13 strictly correlated electrons in a power-law cloud with a dome-shaped core

In continuous three-dimensional space, 13 electrons have a density ρ that is the sum of a part ∝ (1 − r²/4)² for r < 2, holding 4, and a part ∝ (1 + r²/36)⁻⁴, holding 9. Pairs at distance d repel with w = 1/d. V is the least mean repulsion of any plan, a joint distribution of the 13 positions with density ρ.

Bounds on V are rounded outwards (lower ones down, upper ones up), and percentages come from the printed numbers unless stated otherwise. Each ⟨1/r⟩_k is rounded up.

A simple plan puts electron k in the k-th concentric shell of unit charge, in a random direction. By Newton's theorem it sees the inner ones as central charges, so V ≤ Σ(k − 1)⟨1/r⟩_k ≤ 1·1.07 + 2·0.849 + 3·0.707 + 4·0.569 + 5·0.406 + 6·0.319 + 7·0.266 + 8·0.227 + 9·0.194 + 10·0.165 + 11·0.134 + 12·0.0914 ≤ 20.8.

Upper bounds. The mean number N(r) within r is 1, 2, … at r = 0.804, 1.07, 1.30, 1.55, 2.10, 2.83, 3.46, 4.09, 4.78, 5.60, 6.69, 8.55. Cut ρ into 2600 thin shells of equal weight, deal them into 200 equally likely configurations, optimize each one's angles and rotate it at random. Placing electrons at N(r) = t, 1 + t, 2 + t, … for 0 < t < 1 gives V ≤ 18.020, the zigzag t, 2 − t, 2 + t, 4 − t, 4 + t, … gives 17.963, and annealing the deal gives 17.953 (12 s).

Lower bounds. Suppose w ≥ g = u(r) + u(r′) + Σ_{l≤L} K_l(r, r′) P_l(cos θ) at all radii and mutual angles θ, where each kernel K_l is positive semidefinite. Summed over all pairs and self-pairs, its term is a sum of squared multipole moments, which average at least those of ρ (zero for l > 0). So V ≥ 12∫ρu + ½∬ρρK₀ − ½Σ∫ρK_l(r, r). A semidefinite program finds g in 20 radial splines, and interval arithmetic checks it everywhere, lowering it slightly where needed. Gaps to the best plan are relative to its repulsion:
L | unknowns | V ≥ | gap | time | g at r = r′ = 3.2
0 | 210 | 14.194 | 21% | 5 s | 0.156
1 | 420 | 17.483 | 2.6% | 11 s | 0.219 + 0.085 cos θ
2 | 630 | 17.864 | 0.50% | 11 s | 0.237 + 0.112 cos θ + 0.031 P₂
3 | 840 | 17.912 | 0.23% | 13 s | 0.246 + 0.131 cos θ + 0.051 P₂ + 0.012 P₃
4 | 1050 | no gain | 0.23% | 16 s | 0.246 + 0.131 cos θ + 0.051 P₂ + 0.012 P₃
Terms of g under 0.0005 in size are left out.

So 17.912 ≤ V ≤ 17.953. What follows is uncertified. In the best plan, multipole fluctuations account for 3% of the unrounded gap (l = 1), 9% (l = 2) and 8% (l = 3). The rest is any other l, w − g on the plan's pairs, and discretization.

The bound's derivative approximates the Kantorovich potential v = δV/δρ; a trap −v would balance the repulsion. The last three columns are averages over the best plan, for an electron at r and for the count within r:
r | N(r) | ρ | v − v(13) | r² × outward force | distance to nearest neighbour | count's variance
0.45 | 0.20 | 0.50 | 4.25 | 0.15 | 1.4 | 0.2
0.66 | 0.59 | 0.45 | 4.07 | 0.41 | 1.4 | 0.2
1 | 1.72 | 0.32 | 3.72 | 1.08 | 1.5 | 0.5
1.3 | 3.02 | 0.20 | 3.40 | 1.81 | 1.5 | 0.4
1.8 | 4.62 | 0.043 | 2.88 | 3.04 | 1.8 | 0.3
2.7 | 5.80 | 0.016 | 2.19 | 4.73 | 2.4 | 0.4
3.6 | 7.22 | 0.0099 | 1.69 | 6.13 | 3.1 | 0.3
4.4 | 8.46 | 0.0060 | 1.36 | 7.18 | 3.7 | 0.9
5.4 | 9.78 | 0.0031 | 1.04 | 8.12 | 4.5 | 0.4
6.8 | 11.08 | 0.0012 | 0.711 | 9.12 | 5.6 | 0.7
10 | 12.41 | 0.00017 | 0.250 | 10.41 | 8.6 | 0.2
13 | 12.78 | 3.2×10⁻⁵ | 0 | 11.07 | 10 | 0.2

How closely the rounded series for g follow w at r = r′ = 3.2 (rounded and not yet lowered, they can slightly exceed it):
θ | w | L = 1 | L = 2 | L = 4
15° | 1.197 | 0.301 | 0.373 | 0.428
30° | 0.604 | 0.293 | 0.353 | 0.395
45° | 0.408 | 0.279 | 0.324 | 0.349
60° | 0.312 | 0.262 | 0.289 | 0.300
75° | 0.257 | 0.241 | 0.254 | 0.255
90° | 0.221 | 0.219 | 0.222 | 0.221
105° | 0.197 | 0.197 | 0.196 | 0.196
120° | 0.180 | 0.177 | 0.177 | 0.179
150° | 0.162 | 0.145 | 0.159 | 0.161
180° | 0.156 | 0.134 | 0.156 | 0.154

Each program's dual is a relaxed pair distribution. In any plan 13 + 2⟨Σ_{i<j} P_l(cos θ)⟩ is a mean square, but these distributions need to keep it nonnegative only for l ≤ L:
l | L = 1 | L = 2 | L = 4 | plan
1 | 0.2 | 0.3 | 0.3 | 0.4
2 | −58 | 0.4 | 0.6 | 0.4
3 | 30 | −38 | 5 | 4
4 | 58 | 63 | 22 | 19
5 | −6 | −8 | 13 | 6
6 | −14 | 38 | 12 | 16